Spectral gap of a quantum graph with eight vertices and 14 wires

The wires are AB, AD, AE, AF, AG, BC, BD, BF, CE, CH, DE, DF, EG, FG of length 1. The Hamiltonian is −d²/dx², with ψ continuous and outgoing slopes that add up to zero at each vertex, so λ₁ = 0. Bound the gap λ₂. How far does it rise when two vertices are merged?

Bounds are rounded outwards (lower ones down, upper ones up). Percentages and ratios come from the printed bounds.

Cutting CH disconnects the graph, so rearrangement compares it only with an interval of the same length 14 (Nicaise): λ₂ ≥ π²/196 ≥ 0.0503.

From above, take ψ linear on each wire, with A = −1, B = 0, C = 3, D = −1, E = 0, F = −1, G = −1, H = 5.

wire | ℓ | ∫ψ′² | ∫ψ | ∫ψ²
AB | 1 | 1 | −1/2 | 1/3
AD | 1 | 0 | −1 | 1
AE | 1 | 1 | −1/2 | 1/3
AF | 1 | 0 | −1 | 1
AG | 1 | 0 | −1 | 1
BC | 1 | 9 | 3/2 | 3
BD | 1 | 1 | −1/2 | 1/3
BF | 1 | 1 | −1/2 | 1/3
CE | 1 | 9 | 3/2 | 3
CH | 1 | 4 | 4 | 49/3
DE | 1 | 1 | −1/2 | 1/3
DF | 1 | 0 | −1 | 1
EG | 1 | 1 | −1/2 | 1/3
FG | 1 | 0 | −1 | 1
all | 14 | 28 | −1 | 88/3

With its mean removed, λ₂ ≤ 28/(88/3 − (−1)²/14) = 1176/1229 ≤ 0.9569.

On all such functions, ∫ψ′² − 0.93∫ψ² has the diagonal (3.45, 2.76, 2.07, 2.76, 2.76, 2.76, 2.07, 0.69) and the off-diagonals −1.155 for ℓ = 1. Of its pivots 3.45, 2.37, 1.51, 0.999, −4.95, 7.05, 3.01, 0.020, one is negative, so these functions' gap exceeds 0.93. The rest of a general ψ vanishes at the vertices, adds its energy without a cross term, and costs at least π². By Cauchy–Schwarz, 1/λ₂ ≤ 1/0.93 + 1/π², so λ₂ ≥ 0.8499. Dividing the wires into equal elements, the same two arguments give:

length | nodes | lower | upper | width/upper | time
1 | 8 | 0.864 | 0.949 | 9.0% | 2 ms
1/2 | 22 | 0.877 | 0.898 | 2.3% | 2 ms
1/4 | 50 | 0.8806 | 0.8857 | 0.58% | 4 ms
1/8 | 106 | 0.8813 | 0.8826 | 0.15% | 9 ms

On a wire of length ℓ, a solution of energy k² is fixed by its end values, which allows an exact count. The number of levels below k² is Σ⌊kℓ/π⌋ plus the number of negative Gaussian pivots of the vertex matrix with diagonal Σ cot kℓ and off-diagonals −1/sin kℓ.

Here every kℓ is below π, so only the pivots count.

k | pivots, A to H | count
0.93891 | 3.66, 2.51, 1.58, 0.987, −6.19, 7.22, 3.16, 3.4×10⁻⁶ | 1
0.93892 | 3.66, 2.51, 1.58, 0.987, −6.19, 7.22, 3.16, −2.3×10⁻⁵ | 2

The count alone gives 0.881551 ≤ λ₂ ≤ 0.881571, and its lower bound is 18 times the first one.

Merging is one constraint, so the new gap lies between λ₂ and λ₃. The same count gives λ₃ ≤ 1.897, and is repeated for seven of the 28 pairs, starting where the trial ψ differs most.

merged | trial ψ at its vertices | new λ₂ ≥ | new λ₂ ≤ | change of midpoint
A with H | −1, 5 | 1.8940 | 1.8941 | +115%
B with H | 0, 5 | 1.3929 | 1.3930 | +58%
C with F | 3, −1 | 1.6952 | 1.6953 | +92%
C with H | 3, 5 | 1.0026 | 1.0027 | +14%
B with F | 0, −1 | 0.96282 | 0.96283 | +9.2%
E with G | 0, −1 | 0.94857 | 0.94858 | +7.6%
B with E | 0, 0 | 0.88156 | 0.88157 | unresolved

Among these, the largest rise is 115%, for A with H.